Stark shift of 2,3-difluorophenol at 80 kV/cm

Treat 2,3-difluorophenol (SMILES Oc1cccc(F)c1F), with the dihedral C(also bonded to C and F)–C–O–H near 0°, as a rigid rotor with principal axes a, b and c, ignoring nuclear spin and any torsion or inversion (whose tunnelling can average away a component of a real dipole). Its calculated dipole (B3LYP/def2-SVPD) is 0.61 D along the a axis and 1.13 D along the b axis. With no angular momentum about the field, a state is a function of the field's direction n = (x, y, z) in the frame (a, b, c). In GHz, with its rounded rotational constants, a coupling of 0.5034 per D·kV/cm and L = −i n×∇ on the unit sphere,

H = 2.3 L_x² + 1.79 L_y² + 1.01 L_z² − 24.6x − 45.5y.

Bound its lowest eigenvalue E, and how well 80 kV/cm orients the dipole. All claims are about this model, not about experiment.

Bounds, including derived ones and any figure marked "at least", are rounded outwards (lower ones down, upper ones up), and the field term's minimum is rounded down. Gaps and percentages come from the printed bounds.

The field term alone gives E ≥ −51.7244. To use the kinetic energy, take Barta's bound E ≥ min Hψ/ψ with ψ = exp(k·n). The linear part of this local energy is (2.8k_x − 24.6)x + (3.31k_y − 45.5)y, when k_z = 0, and the rest is −2.3(n×k)_x² − 1.79(n×k)_y² − 1.01(n×k)_z². Cancelling the linear part, with k ≈ (8.79, 13.7, 0), proves E ≥ −573, worse than before. The better choice k = (1.6, 2.8, 0) has

Hψ/ψ ≈ −20.12x − 36.232y − 7.918x² + 9.05xy − 2.586y² − 22.614z².

Add 22.62(x² + y² + z² − 1), which is zero, and complete the squares:

14.7(x + 0.3078y − 0.6843)² + 18.64(y − 0.8057)² + 0.0056z² − 41.605.

Done in exact fractions, this gives E ≥ −41.61.

From above, k = (2, 3.5, 0) has |⟨n⟩| = coth 2|k| − 1/(2|k|) = 0.875965, with |k| = 4.03113, and energy (0.875965/4.03113)(1.4·2² + 1.655·3.5² − 24.6·2 − 45.5·3.5). Hence E ≤ −39.67.

For a convergent ladder, keep the spherical harmonics up to J, and within the rest replace the field term by its minimum, about −51.7244. That lowers H and leaves only shell J + 1 coupled; higher shells lie above 1.01(J + 2)(J + 3) − 51.7244. At J = 0 the coupled levels solve E = −24.6²/[3(−48.92 − E)] − 45.5²/[3(−48.41 − E)], the rest of shell 1 lies at −47.63, and the bound is the least of all these.

J | lower | Ritz (upper) | gap/|E| | time
0 | −63 | 0 | 158% | 5 ms
1 | −58 | −28 | 75% | 5 ms
2 | −52 | −36 | 40% | 5 ms
3 | −43.9 | −39.0 | 12% | 7 ms
4 | −40.17 | −39.70 | 1.2% | 6 ms
5 | −39.838 | −39.804 | 0.085% | 7 ms
6 | −39.8188 | −39.8167 | 0.0053% | 10 ms
7 | −39.817779 | −39.817686 | 0.00023% | 10 ms
8 | −39.817742 | −39.817738 | 1.0×10⁻⁵% | 20 ms

So the exponentials miss E by 4.5% from below and 0.37% from above, and the ladder passes them at J = 4 and J = 4. Second-order perturbation theory, −(24.6²/2.8 + 45.5²/3.31)/3 = −281, is too low by at least 240. Harmonic libration about the field, with quanta 10.22 and 15.03, gives half their sum less 51.7244, or −39.1, too high by at least 0.71. Taken alone, the dipole along a gives [−17.051, −17.050] and the dipole along b gives [−34.208, −34.207]; their sum is too low by at least 11.

E is concave in the field, and its slope against the relative field is −√(24.6² + 45.5²)⟨cos⟩, for the angle between dipole and field. At 79.2 and 80.8 kV/cm it is at least −39.36395 and −40.27186, against at most −39.81773 midway. So (−39.36395 + 39.81773)/0.01 ≤ √(24.6² + 45.5²)⟨cos⟩ ≤ (−39.81773 + 40.27186)/0.01, and for 2,3-difluorophenol ⟨cos⟩ lies in [0.87730, 0.87799]. The last Ritz state has ⟨n⟩ = (0.429, 0.766, 0), uncertified, for a dipole along (0.476, 0.88, 0). The next eigenvalue of this H, 2.8 above E without a field, lies in [−28.99144, −28.99134] by the last row's matrices, which is 10.8262 to 10.8265 above it.

Gaps and ratios use the printed bounds unless stated. Intermediate decimals and uncertified values are each rounded from full precision. The comparisons with E use the table's best bounds, which are tighter than the worked exponentials'.